Classical Heisenberg spins on the hcp lattice, with J₁, J₁′, J₂, J₃ and J₄

The infinite hcp lattice consists of the integer points (x, y, z) with x − y ≡ 0 mod 3 for even z and x − y ≡ 1 mod 3 for odd z, with metric R² = x² + xy + y² + 2z². Each site has a classical unit vector S in three dimensions, and H = Σ J Sᵢ·Sⱼ, counting each pair once, with couplings labelled by symmetry class.

class | R² | example | pairs per site
1 | 3 | (0,0,0) to (1,1,0), Δz = 0 | 3
1′ | 3 | (0,0,0) to (1,0,1), Δz = ±1 | 3
2 | 6 | (0,0,0) to (0,2,1) | 3
3 | 8 | (0,0,0) to (0,0,2) | 1
4 | 9 | (0,0,0) to (2,1,1), Δz = ±1 | 6

Bound the ground-state energy per site, E₀, for (J₁, J₁′, J₂, J₃, J₄) = (3, 1, −1, 1, −1), (−12, 2, 1, 4, −1), (8, 6, 5, 4, −3) and (10, −3, 3, −1, 2).

Decimal bounds are rounded outwards (lower ones down, upper ones up). The field that saturates the spins is rounded up, and gaps come from the printed bounds.

The Luttinger–Tisza method relaxes |S| = 1 on every site to ⟨|S|²⟩ = 1 on average. The energy is then a quadratic form in Fourier modes, so E₀ ≥ min λ(k), where λ is the lowest eigenvalue of Λ = ½ Σ J e^(ik·r), summed over the separations r from one sublattice to another. Here k·r = ux + vy + wz, and the sublattices are those of (0,0,0) and (1,0,1). The nonzero upper entries are
Λ₁₁ = Λ₂₂ = J₁(cos(2u−v) + cos(u+v) + cos(u−2v)) + J₃ cos 2w
Λ₁₂ = (1/2)J₁′(e^(i(u+w)) + e^(i(u−w)) + e^(i(−v+w)) + e^(i(−v−w)) + e^(i(−u+v+w)) + e^(i(−u+v−w))) + (1/2)J₂(e^(i(2u−2v+w)) + e^(i(2u−2v−w)) + e^(i(2v+w)) + e^(i(2v−w)) + e^(i(−2u+w)) + e^(i(−2u−w))) + (1/2)J₄(e^(i(3u−v+w)) + e^(i(3u−v−w)) + e^(i(2u+v+w)) + e^(i(2u+v−w)) + e^(i(u−3v+w)) + e^(i(u−3v−w)) + e^(i(−u−2v+w)) + e^(i(−u−2v−w)) + e^(i(−2u+3v+w)) + e^(i(−2u+3v−w)) + e^(i(−3u+2v+w)) + e^(i(−3u+2v−w)))

Symmetric points of the zone, with some exact eigenvalues, are:
k₁ = (0°, 0°, 0°): 3J₁ − 3J₁′ − 3J₂ + J₃ − 6J₄, 3J₁ + 3J₁′ + 3J₂ + J₃ + 6J₄
k₂ = (0°, 0°, 90°): 3J₁ − J₃ (×2)
k₃ = (120°, 0°, 0°): (2J₃ − 3J₁)/2 (×2)
k₄ = (60°, −60°, 0°): 3J₂ + J₃ − J₁ − J₁′ − 2J₄, J₁′ + J₃ + 2J₄ − J₁ − 3J₂
k₅ = (120°, 0°, 90°): (−3J₁ − 2J₃)/2 (×2)
k₆ = (120°, 60°, 90°): −J₁ − J₃ (×2)

For (3, 1, −1, 1, −1), in terms of each class's mean C = ⟨Sᵢ·Sⱼ⟩, the energy per site is E = 9C₁ + 3C₁′ − 3C₂ + C₃ − 6C₄ ≥ −22. A squared sum of the spins a, b, c, … of a cluster is never negative, and averaging it over the cluster's symmetry images constrains these means. Brackets give the classes of its pairs. Elaborate squares can do better than simple ones, but are listed only where they match the best bound from λ.
On the equilateral triangle a (0,0,0), b (1,1,0), c (−1,2,0) [all pairs in class 1], ⟨|a + b + c|²⟩ = 3 + 6C₁, so L₁ = 1 + 2C₁ ≥ 0.
On the triangular bipyramid a (1,0,−1), b (2,−1,0), c (0,0,0), d (1,1,0), e (1,0,1) [bc, bd, cd in class 1; ab, ac, ad, be, ce, de in 1′; ae in 3], L₂ = ⟨|a + b + c + d + e|²⟩ = 5 + 6C₁ + 12C₁′ + 2C₃ ≥ 0.
On the rectangle a (2,−1,0), b (0,0,0), c (2,1,1), d (0,2,1) [ab, cd in 1; ac, bd in 2; ad, bc in 4], ⟨|c + d − a − b|²⟩ = 4 + 4C₁ − 4C₂ − 4C₄, so L₃ = 1 + C₁ − C₂ − C₄ ≥ 0.
On the tetrahedron a (1,0,−1), b (2,2,0), c (0,3,0), d (1,0,1) [bc in 1; ad in 3; ab, ac, bd, cd in 4], ⟨|b + c − a − d|²⟩ = 4 + 2C₁ + 2C₃ − 8C₄, so L₄ = 2 + C₁ + C₃ − 4C₄ ≥ 0.
On the regular octahedron a (0,0,0), b (1,1,0), c (−1,2,0), d (1,0,1), e (−1,1,1), f (0,2,1) [ab, ac, bc, de, df, ef in 1; ad, ae, bd, bf, ce, cf in 1′; af, be, cd in 2], ⟨|a + b + c + d + e + f|²⟩ = 6 + 12C₁ + 12C₁′ + 6C₂, so L₅ = 1 + 2C₁ + 2C₁′ + C₂ ≥ 0. So E + 211/28 = (3/2)L₁ + (5/28)L₂ + (24/7)L₃ + (9/14)L₄ + (3/7)L₅ ≥ 0.
In floating point, λ = 4, 8, −7/2, −4, −11/2, −4 at the symmetric points. The least found is −6, at k = (90°, 0°, 0°). A grid of N steps along each reciprocal period misses at most B(2π/N)²/8, where B sums bounds on Λ's second derivatives in those phases. With B = 124/3, the grids N = 8, 64, 8192 (refined only where needed, in interval arithmetic) each have the least λ = −6, and so prove E₀ ≥ −9.2, −6.050, −6.0001, in 6 s.
Coplanar spins at azimuth k·r + φ on the site at r (one φ for each sublattice), with k = (90°, 0°, 0°), φ = (0°, 180°), all at polar angle 90° (as whenever none is given), have C = (−1/3, −1/3, 1/3, 1, 1/3) and E = −6. So −6.0001 ≤ E₀ ≤ −6. Relative to the size of the upper bound, the gaps were 267% (bonds), 26% (squares) and 0.0017% (Luttinger–Tisza, all from the grid and rounding). The lower bound used only ⟨|S|²⟩ = 1, so it holds for every mode. The uniform mode has eigenvalue 4, so at magnetization M, E ≥ −6.0001 + 10.0001M², and a field h ≥ 20.01, which adds −hM, saturates the spins.

For (−12, 2, 1, 4, −1), E = −36C₁ + 6C₁′ + 3C₂ + 4C₃ − 6C₄ ≥ −55.
On (0,0,0), (1,0,1), (0,0,2) [ab, bc in 1′; ac in 3], L₆ = ⟨|a + b + c|²⟩ = 3 + 4C₁′ + 2C₃ ≥ 0.
On the sites of L₃, ⟨|a − b + c − d|²⟩ = 4 − 4C₁ + 4C₂ − 4C₄, so L₇ = 1 − C₁ + C₂ − C₄ ≥ 0.
On the square a (0,0,0), b (1,1,0), c (−1,1,1), d (0,2,1) [ab, cd in 1; ac, bd in 1′; ad, bc in 2], ⟨|a − b + c − d|²⟩ = 4 − 4C₁ + 4C₁′ − 4C₂, so L₈ = 1 − C₁ + C₁′ − C₂ ≥ 0. So E + 163/4 = (3/4)L₆ + 6L₇ + 3L₈ + 27(1 − C₁) + (5/2)(1 + C₃) ≥ 0.
Here λ = −35, −40, 22, 13, 14, 8 at the symmetric points. The least found is −40.2813, at k = (0°, 0°, 79.2°). With B = 989/12, the grids N = 8, 64, 8192 have the least λ = −40, −40.2808, −40.2812, and so prove E₀ ≥ −46.4, −40.381, −40.2813, in 0.1 s.
Coplanar spins with k = (0°, 0°, 79.2°), φ = (0°, 180°) have C = (1, −0.18738, −0.18738, −0.92978, −0.18738) and E ≤ −40.2812. So −40.2813 ≤ E₀ ≤ −40.2812. The gaps were 37% (bonds), 1.2% (squares) and 0.00025% (Luttinger–Tisza, all from the grid and rounding).

For (8, 6, 5, 4, −3), E = 24C₁ + 18C₁′ + 15C₂ + 4C₃ − 18C₄ ≥ −79.
On a (1,0,−1), b (1,1,0), c (2,2,0), d (0,3,0), e (1,0,1) [bc, bd, cd in 1; ab, be in 1′; ae in 3; ac, ad, ce, de in 4], L₉ = ⟨|b + c + d − a − e|²⟩ = 5 + 6C₁ − 4C₁′ + 2C₃ − 8C₄ ≥ 0.
On the tetrahedron a (0,0,0), b (2,1,1), c (0,2,1), d (0,0,2) [bc in 1; ac, cd in 2; ad in 3; ab, bd in 4], ⟨|a − b + c + d|²⟩ = 4 − 2C₁ + 4C₂ + 2C₃ − 4C₄, so L₁₀ = 2 − C₁ + 2C₂ + C₃ − 2C₄ ≥ 0. So E + 113/5 = (9/5)L₄ + (53/5)L₅ + (16/5)L₇ + (4/5)L₉ + (3/5)L₁₀ ≥ 0.
Here λ = 13, 20, −8, −19, −16, −12 at the symmetric points. The least found is −19.0313, at k = (60°, −60°, 20.4°). With B = 1673/12, the grids N = 8, 64, 8192 have the least λ = −19.0298, −19.0311, −19.0312, and so prove E₀ ≥ −29.8, −19.20, −19.0313, in 10 s.
Coplanar spins with k = (60°, −60°, 20.4°), φ = (0°, −60°) have C = (−1/3, 0.31243, −0.93728, 0.75700, 0.31243) and E ≤ −19.0312. So −19.0313 ≤ E₀ ≤ −19.0312. The gaps were 315% (bonds), 19% (squares) and 0.00053% (Luttinger–Tisza, all from the grid and rounding).

For (10, −3, 3, −1, 2), E = 30C₁ − 9C₁′ + 9C₂ − C₃ + 12C₄ ≥ −61.
On the regular tetrahedron a (2,−1,0), b (0,0,0), c (1,1,0), d (1,0,1) [ab, ac, bc in 1; ad, bd, cd in 1′], ⟨|a + b + c − d|²⟩ = 4 + 6C₁ − 6C₁′, so L₁₁ = 2 + 3C₁ − 3C₁′ ≥ 0.
On the sites of L₃, ⟨|a + b + c + d|²⟩ = 4 + 4C₁ + 4C₂ + 4C₄, so L₁₂ = 1 + C₁ + C₂ + C₄ ≥ 0.
On the sites of L₅, ⟨|d + e + f − a − b − c|²⟩ = 6 + 12C₁ − 12C₁′ − 6C₂, so L₁₃ = 1 + 2C₁ − 2C₁′ − C₂ ≥ 0. So E + 45/2 = (9/2)L₁ + L₁₁ + 12L₁₂ + 3L₁₃ + (1 − C₃) ≥ 0.
Here λ = 17, 31, −16, −19, −14, −9 at the symmetric points. The least found is −21.2323, at k = (94.5°, 0°, 0°). With B = 635/6, the grids N = 8, 64, 8192 have the least λ = −21, −21.2189, −21.23225, and so prove E₀ ≥ −29.2, −21.35, −21.2323, in 0.8 s.
Coplanar spins with k = (94.5°, 0°, 0°), φ = (0°, 0°) have C = (−0.381536, 0.281027, −0.325126, 1, −0.277567) and E ≤ −21.2322. So −21.2323 ≤ E₀ ≤ −21.2322. The gaps were 187% (bonds), 6.0% (squares) and 0.00047% (Luttinger–Tisza, all from the grid and rounding).